An acceptor in a cubic valence band

The Luttinger parameters are γ₁ = 1, γ₂ = 0.05 and γ₃ = 0.4. With spin-3/2 matrices J, in effective atomic units, H = 0.5625p² − 0.05Σ_a p_a²J_a² − 0.4Σ_(a<b) p_ap_b(J_aJ_b + J_bJ_a) − 1/r. Enclose E, the lowest level with F_z = L_z + J_z ≡ 3/2 mod 4 and even parity, in the 3D continuum.

Bounds, including intermediate ones, are rounded outwards (lower ones down, upper ones up). Gaps and percentages come from the printed numbers.

The bands' inverse masses are 0.9 and 1.1 along [001], and 0.2 and 1.8 along [111]. The kinetic energy is ½p·Gp for a 12×12 matrix G, whose symmetric choice has eigenvalues −0.2083 (×4), 1.008 (×4), 2.1 (×2) and 2.3 (×2). The momenta commute, so −0.72iε_abc J_c + 0.47iε_abc J_c³ can be added to G_ab for free, which makes them 0.1920 (×4), 0.2043 (×4), 2.29875 (×2) and 2.90875 (×2).

The kinetic energy is at least 0.0955p², and the sector's lowest Coulomb level has n = 1, so E ≥ −1/(2·0.191·1²) ≥ −2.6179. From above, the trial function e^(−λr) with nℓ, m, spin = 1s, 0, 3/2 has ⟨H⟩ = 0.5λ² − λ, and λ = 1 gives E ≤ −0.5.

To prove E ≥ ε, show that H − ε has no negative eigenvalue. For a share t of the kinetic energy, write H − ε = [t(p² + λ²)/2 − 1/r] + W. The bracket is diagonal in the Sturmians, which are Coulomb functions with the common exponent λ and ⟨1/r⟩ = 1. Its entries are tλn − 1, with n = radial nodes + ℓ + 1, so only the first few are negative. W is a sum of squares ‖Xψ‖². Projecting each Xψ on a few Sturmians can only lower it, and leaves a finite matrix (Bazley–Fox).

Take t = 0.19, λ = 3.6 and ε = −1.2313, so that W = ½p·(G − 0.19)p + 0.0001. Drop the last term, which is positive. Let c₁ to c₈ be ψ's coefficients on (nℓ, m, spin) = (1s, 0, 3/2), (2s, 0, 3/2), (3s, 0, 3/2), (3d, 2, −1/2), (3d, 1, 1/2), (3d, 0, 3/2), (3d, −1, −3/2), (3d, −2, −1/2). The bracket is nonnegative on all others, and on these it gives
  −0.316c₁² + 0.368c₂² + 1.052c₃² + 1.052c₄² + 1.052c₅² + 1.052c₆² + 1.052c₇² + 1.052c₈².
Projected on n ≤ 2, the term in p·(G − t)p adds
  1.094(c₁ − (√3/3)c₃ + (10√3/27)c₄ − 1.140c₅ + (10√6/243)c₆ − (70√3/243)c₈)²
  + 0.3758(c₄ − 0.05057c₅ + 1.336c₆ + 0.9315c₈)²
  + 0.3509(c₅ + 1.324c₆ − 1.555c₇ − 1.723c₈)²
  + 0.07124(c₆ − 0.7710c₇ − 0.8134c₈)²
  + 0.06680(c₇ + 1.539c₈)²
  + 0.06540(c₈)².
The sum has the diagonal 0.778, 0.368, 1.42, 1.88, 2.83, 2.42, 2.01, 2.96. Eliminating c₈ down to c₁ gives the pivots 2.96, 1.61, 2.12, 2.64, 1.45, 1.18, 0.368, 0.017. With no negative pivots, E ≥ −1.2313.

Now every square is projected on n ≤ N + 1 and ℓ ≤ max ℓ + 1. The upper bound is Rayleigh–Ritz's on n ≤ N, with its own λ, and both are checked in interval arithmetic.
N | max ℓ | functions | λ | t | lower | upper | gap/binding | seconds, given λ
1 | 0 | 1 | 3.5 | 0.19 | −1.23 | −0.50 | 0.88 | 0.08
2 | 1 | 2 | 3.5 | 0.19 | −1.19 | −0.50 | 0.83 | 0.08
3 | 2 | 8 | 3 | 0.19 | −0.924 | −0.761 | 0.20 | 0.08
5 | 4 | 29 | 3 | 0.18 | −0.858 | −0.810 | 0.058 | 0.09
7 | 5 | 59 | 3 | 0.18 | −0.843 | −0.816 | 0.033 | 0.1
10 | 6 | 156 | 4 | 0.1 | −0.8321 | −0.8254 | 0.0081 | 0.2
14 | 7 | 268 | 5 | 0.066 | −0.8296 | −0.8263 | 0.0040 | 0.4
20 | 8 | 640 | 6 | 0.045 | −0.82796 | −0.82730 | 8.0e-4 | 2
The binding energy obeys 0.82730 ≤ −E ≤ 0.82796, and relative gaps use its lower end. The earlier lower bounds fall short of the best upper one by 216% (G's least eigenvalue) and 49% (the worked projection).

Keeping only the lowest angular momenta, at N = 14 and the same λ, with t searched afresh:
max ℓ | its weight in ψ at N = 20 (uncertified) | lower | upper
0 | 0.7869 | −1.24 | −0.49
2 | 0.1961 | −0.885 | −0.783
4 | 0.0146 | −0.8363 | −0.8180

The best Ritz function's moments (uncertified), with the first trial's in brackets, are ⟨1/r⟩ ≈ 1.65 (1.00), ⟨r⟩ ≈ 0.979 (1.50), ⟨p²⟩ ≈ 4.21 (1.00), ⟨J_z⟩ ≈ 1.24 (1.50) and ⟨J_z²⟩ ≈ 1.85 (2.25).

Other levels, bounded the same way:
sector | level | lower | upper | level − E ≥ | ≤
F_z ≡ 1/2 mod 4, even | 1 | −0.8292 | −0.8263 | −0.0019 | 0.0017
F_z ≡ 3/2 mod 4, odd | 1 | −0.33839 | −0.33771 | 0.48891 | 0.49025
F_z ≡ 1/2 mod 4, odd | 1 | −0.33839 | −0.33771 | 0.48891 | 0.49025

Varying a factor on γ₂ and γ₃:
factor | binding at least | at most
0.3 | 0.51634 | 0.51654
0.6 | 0.57485 | 0.57512
0.9 | 0.72502 | 0.72596
1 | 0.82730 | 0.82796